Boundary terms in a cluster bound for the t–J model on the triangular necklace at n = 1/3

Spin-½ electrons move on an infinite one-dimensional lattice with sites A, B and C in each cell, and the operators c are projected so that no site is doubly occupied. Each cell's bonds, with the far end's cell offset in brackets, are of three types:
  α (in triangles): A–B, A–C, with t = 1, J = 2
  β (in triangles): B–C, with t = 1, J = 2
  γ (backbone): A–A(1), with t = 0.25, J = 0.12
Coordination numbers are 4 for A, and 2 for B and C.

  H = Σ_bonds [−t T_ij + J(S_i·S_j − (1/4) n_i n_j)],

with T_ij = Σ_σ (c†_iσ c_jσ + h.c.), n_i = n_i↑ + n_i↓ and S_i the spin at i. There are n = 1/3 electrons per site, or 1 per cell, and e is the ground-state energy per site.

Take the cluster A0 B0 A1 B1 C1 A2, with sites numbered 1 to 6 in that order. Sites are named by position, so B1 is site B of cell 1. Which equalities between the means of equivalent operators raise its lower bound on e most, starting from equal weights?

Bounds are rounded outwards (lower ones down, upper ones up). Gaps and percentages come from the printed numbers.

Averaging a ground state over the lattice's symmetries keeps its energy and gives equivalent terms equal means. The equivalent sites are B ~ C. So if a cluster operator h has the same total coefficient, for each type of term, as one cell of H − μ Σ n_i, then 3e − μ = ⟨h⟩, which is at least the lowest level λ of h over all sectors of particle number and Sᶻ. Each bound has its own best μ, and a cluster's means refer to a mixture of the lowest states of h with the right density. The cluster has the bonds α 12 34 35, β 45, γ 13 36. Equal weights give
  h = −(2/3)(T_12 + T_34 + T_35) − T_45 − 0.125(T_13 + T_36) + (4/3)(S_1·S_2 + S_3·S_4 + S_3·S_5) − (1/3)(n_1 n_2 + n_3 n_4 + n_3 n_5) + 2 S_4·S_5 − 0.5 n_4 n_5 + 0.06(S_1·S_3 + S_3·S_6) − 0.015(n_1 n_3 + n_3 n_6) − μ[(1/3)(n_1 + n_3 + n_6) + (2/3)(n_2 + n_4 + n_5)],
and e ≥ −0.9523 at μ ≈ −2.79. The largest sector has 90 states. Some of the means that should agree are (uncertified)
  T_12 0.010, T_34 0.597, T_35 0.597;
  S_1·S_2 0.000, S_3·S_4 −0.251, S_3·S_5 −0.251;
  n_1 n_2 0.000, n_3 n_4 0.335, n_3 n_5 0.335;
  T_13 0.176, T_36 0.138;
  n_1 0.014, n_3 0.734, n_6 0.008;
  n_2 0.002, n_4 0.560, n_5 0.560.

Upper bounds come from trial states. Uncorrelated sites, filled at random, have energy −17/300. A Fermi sea with one fixed spin direction on each site (a net spin of 0.17 per site) gives e ≤ −0.6697. Matrix-product states of bond dimension 16, 40 and 100 give e ≤ −0.6981, −0.6986 and −0.6987. A gap is the distance from a lower bound to −0.6987, relative to the energy −17/300 + 0.6987 ≈ 0.6420 gained over the uncorrelated sites.

If operators F and G are equivalent in the lattice, a multiple of F − G may be added to h, and the best one forces ⟨F⟩ = ⟨G⟩. For the five types of operator whose means disagree most, among simple ones on up to three orbitals, imposing just the most violated relation gives
  n_3 − n_6, with mean 0.726: e ≥ −0.8151;
  T_35 − T_12, with mean 0.587: e ≥ −0.8656;
  n_4 − n_2, with mean 0.558: e ≥ −0.8215;
  n_3 n_4 − n_1 n_2, with mean 0.335: e ≥ −0.8716;
  S_1·S_2 − S_3·S_4, with mean 0.251: e ≥ −0.8716.
Each step below makes such trials and keeps the best, reoptimizing all coefficients. An arrow is a translation, and ~ another symmetry.
step | F | G | their sites | ⟨F⟩, ⟨G⟩ before | both after | lower bound | its rise as a share of the starting gap
1 | n_3 | n_6 | A1 → A2 | 0.734, 0.008 | 0.451 | −0.8151 | 54%
2 | n_5 | n_2 | C1 ~ B0 | 0.518, 0.003 | 0.277 | −0.7232 | 36%
3 | n_4 | n_5 | B1 ~ C1 | 0.415, 0.277 | 0.322 | −0.7156 | 3.0%
4 | T_36 | T_13 | A1 A2 → A0 A1 | 0.586, 0.549 | 0.565 | −0.7154 | 0.1%
5 | n_3 T_46 | n_1 T_23 | A1 B1 A2 → A0 B0 A1 | 0.150, 0.139 | 0.145 | −0.7154 | 0%
6 | T_15 | T_23 | A0 C1 ~ B0 A1 | 0.539, 0.532 | 0.537 | −0.7153 | 0.04%
7 | n_6 T_14 | n_1 T_46 | A2 A0 B1 ~ A0 B1 A2 | 0.153, 0.144 | 0.150 | −0.7153 | 0%
8 | n_5 T_13 | n_2 T_13 | C1 A0 A1 ~ B0 A0 A1 | 0.142, 0.139 | 0.141 | −0.7153 | 0%
9 | T_34 | T_12 | A1 B1 → A0 B0 | 0.510, 0.504 | 0.509 | −0.7153 | 0%

Steps 5, 6, 7 and 8 bring in operators that h did not contain. Rounded to three decimals, the final certificate, at μ = −1.966, adds to h
  0.683(n_3 − n_6) + 0.593(n_5 − n_2) + 0.312(n_4 − n_5) + 0.016(T_36 − T_13) + 0.063(n_3 T_46 − n_1 T_23) + 0.061(T_15 − T_23) + 0.033(n_6 T_14 − n_1 T_46) + 0.034(n_5 T_13 − n_2 T_13) + 0.011(T_34 − T_12).
With 0, 1, 2, … electrons the lowest levels are about 0.00, −0.11, −0.180, −0.180, −0.154, −0.09, 1.82. The proved minimum gives e ≥ [−0.1797 − 1.966]/3 ≥ −0.7153.

Optimizing the weights of H's terms imposes 13 relations and gives −0.7154. Whole families, with S_ij = ½ c†_i σ c_j + h.c. (σ being the Pauli matrices), add to that:
family | more relations | lower bound | share of that gap closed
+ T_ij | 4 | −0.7152 | 1.2%
+ S_k·S_ij | 28 | −0.7153 | 0.6%
+ n_k T_ij | 28 | −0.7153 | 0.6%
+ n_i n_j | 4 | −0.7153 | 0.6%
+ S_i·S_j | 4 | −0.7153 | 0.6%
+ n_k S_i·S_j | 28 | −0.7153 | 0.6%
+ the families on up to two orbitals together | 12 | −0.7152 | 1.2%
+ the families on up to three orbitals together | 104 | −0.7151 | 1.8%
The single families' largest mismatches at the optimized weights are T_56 0.540 against T_23 0.530; S_1·S_24 −0.104 against S_3·S_24 −0.107; n_3 T_24 0.143 against n_1 T_24 0.138; n_2 n_3 0.066 against n_4 n_6 0.063; S_4·S_6 −0.044 against S_2·S_3 −0.046; n_1 S_3·S_4 −0.001 against n_3 S_1·S_2 −0.002.
The family n_k n_i n_j, with eight relations, gains next to nothing alone and has no row. The last row took 1 s from a warm start, and the nine chosen relations reach 99.9% of its gain over their starting point.

The gap 0.0164 of the best bound splits among the terms of H by the difference of their uncertified means:
term | coefficient per site | mean in the bound | in the best trial state | part of the gap
T_ij on α bonds | −2/3 | 0.5120 | 0.5054 | 0.0044
S_i·S_j on α bonds | 4/3 | −0.0617 | −0.0641 | −0.0032
n_i n_j on α bonds | −1/3 | 0.0823 | 0.0856 | −0.0011
T_ij on β bonds | −1/3 | 0.5025 | 0.4988 | 0.0012
S_i·S_j on β bonds | 2/3 | −0.0534 | −0.0540 | −0.0004
n_i n_j on β bonds | −1/6 | 0.0711 | 0.0721 | −0.0002
T_ij on γ bonds | −1/12 | 0.5576 | 0.3817 | 0.0147
S_i·S_j on γ bonds | 0.04 | −0.0496 | −0.0197 | 0.0012
n_i n_j on γ bonds | −0.01 | 0.0704 | 0.1003 | −0.0003
These approximate parts add up to 0.0163.

Result: −0.7151 ≤ e ≤ −0.6987, a gap of 2.6%. The lower bound comes from adding the families on up to three orbitals together, by a separate certificate that is not shown. The best mean-field energy found, −0.6697, is too high by 0.0290 to 0.0454.